Two-electron density-matrix bounds for quintet VCl at 3.7 Å, (6e, 6o)

The bond is stretched from 2.20 to 3.7 Å. H is the Coulomb Hamiltonian of 6 electrons in the 6 natural orbitals of a ⁵A₂ CASSCF/cc-pVDZ solution, with 17 inner orbitals (9 a₁, 4 b₁, 4 b₂) kept full. This finite model is defined by its integrals in double precision, and its lower bounds say nothing about the continuum.

Orbitals (C2v labels; main atomic weights; outer means beyond the valence shells):
1 (a₁): σ on Cl; Cl 3p 79%, Cl 3s 11%
2 (a₁): V 4sσ
3 (a₁): V 3dδ
4 (b₁), 5 (b₂): V 3dπ
6 (a₁): outer σ

The determinant Φ with occupations |211110⟩ and unpaired spins up lies at −1402.3960 hartree. E is H's lowest quintet eigenvalue, in millihartree (mEh) from there, and −E will be called the correlation energy. How closely does each positivity condition bound E, and what does it forbid?

Energy bounds are rounded outwards (lower ones down, upper ones up). The gaps and percentages that follow come from the printed numbers, and are rounded up where marked ≤.

⟨H⟩ is linear in the one- and two-electron density matrices (the moments), so its minimum under conditions that every state obeys is a lower bound, here certified in interval arithmetic. The minimizing moments are called the optimum. With annihilators a, occupations n = a†a and their total N, ⟨B†B⟩ ≥ 0 for any linear combination B of monomials aa (D), a†a† (Q) or a†a (G). With S_z = S = 2, the sum rules are ⟨X(N↑ − 5)⟩ = ⟨X(N↓ − 1)⟩ = ⟨XS₊⟩ = 0 for X = 1 or a†a. They fix 10 ↑↑, 5 ↑↓ and 0 ↓↓ electron pairs, and 0, 5 and 10 hole pairs. The 354 distinct moments fill blocks of these sizes.
operators | A₁ | A₂ | B₁ | B₂
D, Q, ΔS_z = 0 | 18 | 2 | 8 | 8
D, Q, ΔS_z = ±1 | 6 | 1 | 4 | 4
G, ΔS_z = 0 | 36 | 4 | 16 | 16
G, ΔS_z = ±1 | 18 | 2 | 8 | 8

H couples Φ by V = 97 mEh to a function with occupations |011112⟩ that lies Δ = 1070 above it, so those two alone reach about Δ/2 − √(V² + Δ²/4) = −8.7. Full CI (17 ⁵A₂ functions) gives a state Ψ with the leading weights |211110⟩ 0.9897, |011112⟩ 0.0083, |021111⟩ 0.0015, |111111⟩ 0.0003, |101112⟩ 0.0002 and occupations 1.980, 1.001, 1.000, 1.000, 1.000, 0.019. Ψ proves E ≤ −10.4013 and is numerically exact, so a lower bound's gap to that is its own slack.

In the ladder, Pauli caps each spin orbital at one electron. An eigenvalue is the least value of a condition's mean square over B with coefficients of norm 1, and the last column has those below −10⁻⁵ of the next two conditions, at each optimum.
conditions | E ≥ | gap | gap over −E | seconds | eigenvalues
D | −2288 | 2277.5987 | 21897% | 0.04 | Q −2.0, G −8.2
D+Pauli | −1160 | 1149.5987 | 11052% | 0.04 | Q −1.0, G −3.2
DQ | −10.5269 | 0.1256 | 1.2% | 0.06 | G −0.0031
DG | −10.4014 | 0.0001 | ≤ 0.00097% | 0.09 | –
DQG | −10.4014 | 0.0001 | ≤ 0.00097% | 0.09 | –

D alone lets orbital 3 [V 3dδ] hold 3.00 electrons, and Pauli closes 50% of the D gap.

The D+Pauli optimum violates Q, for example on orbitals 1 [σ on Cl] and 6 [outer σ]. For B = a†₁↑a†₆↑, B†B = (1−n₁↑)(1−n₆↑) = 1 − n₁↑ − n₆↑ + n₁↑n₆↑ has the rounded mean 0.000 in Ψ, but −0.807 in that optimum. In all, Q closes 99.99% of the D+Pauli gap. Imposing this inequality alone gives E ≥ −911, or 22% of the gain from Q. All of Q on these 2 orbitals gives E ≥ −570, or 51% of that gain.

The DQ optimum violates G, for example on orbitals 1 [σ on Cl] and 3 [V 3dδ]. For B = a†₁↑a₃↓, B†B = (1−n₁↑)n₃↓ = n₃↓ − n₁↑n₃↓ has the rounded mean 0.0000 in Ψ, but −0.0011 in that optimum. In all, G closes 99.9% of the DQ gap. Imposing this inequality alone gives E ≥ −10.5243, or 2.1% of the gain from G. All of G on these 2 orbitals gives E ≥ −10.5240, or 2.3% of that gain.

The optima's moments, here and above, are uncertified. In this selection, n with no arrow counts both spins, and S is an orbital's spin.
rounded mean of | Ψ | DQG | DQ
n₁ | 1.980 | 1.980 | 1.975
n₂ | 1.001 | 1.001 | 1.003
n₃, n₄, n₅ | 1.000 | 1.000 | 1.000
n₆ | 0.019 | 0.019 | 0.023
a†₆↑a†₆↓a₁↓a₁↑ | −0.091 | −0.091 | −0.092
S₃·S₄ | 0.250 | 0.250 | 0.250
S₂·S₃ | 0.249 | 0.249 | 0.249

So −10.4014 ≤ E ≤ −10.4013.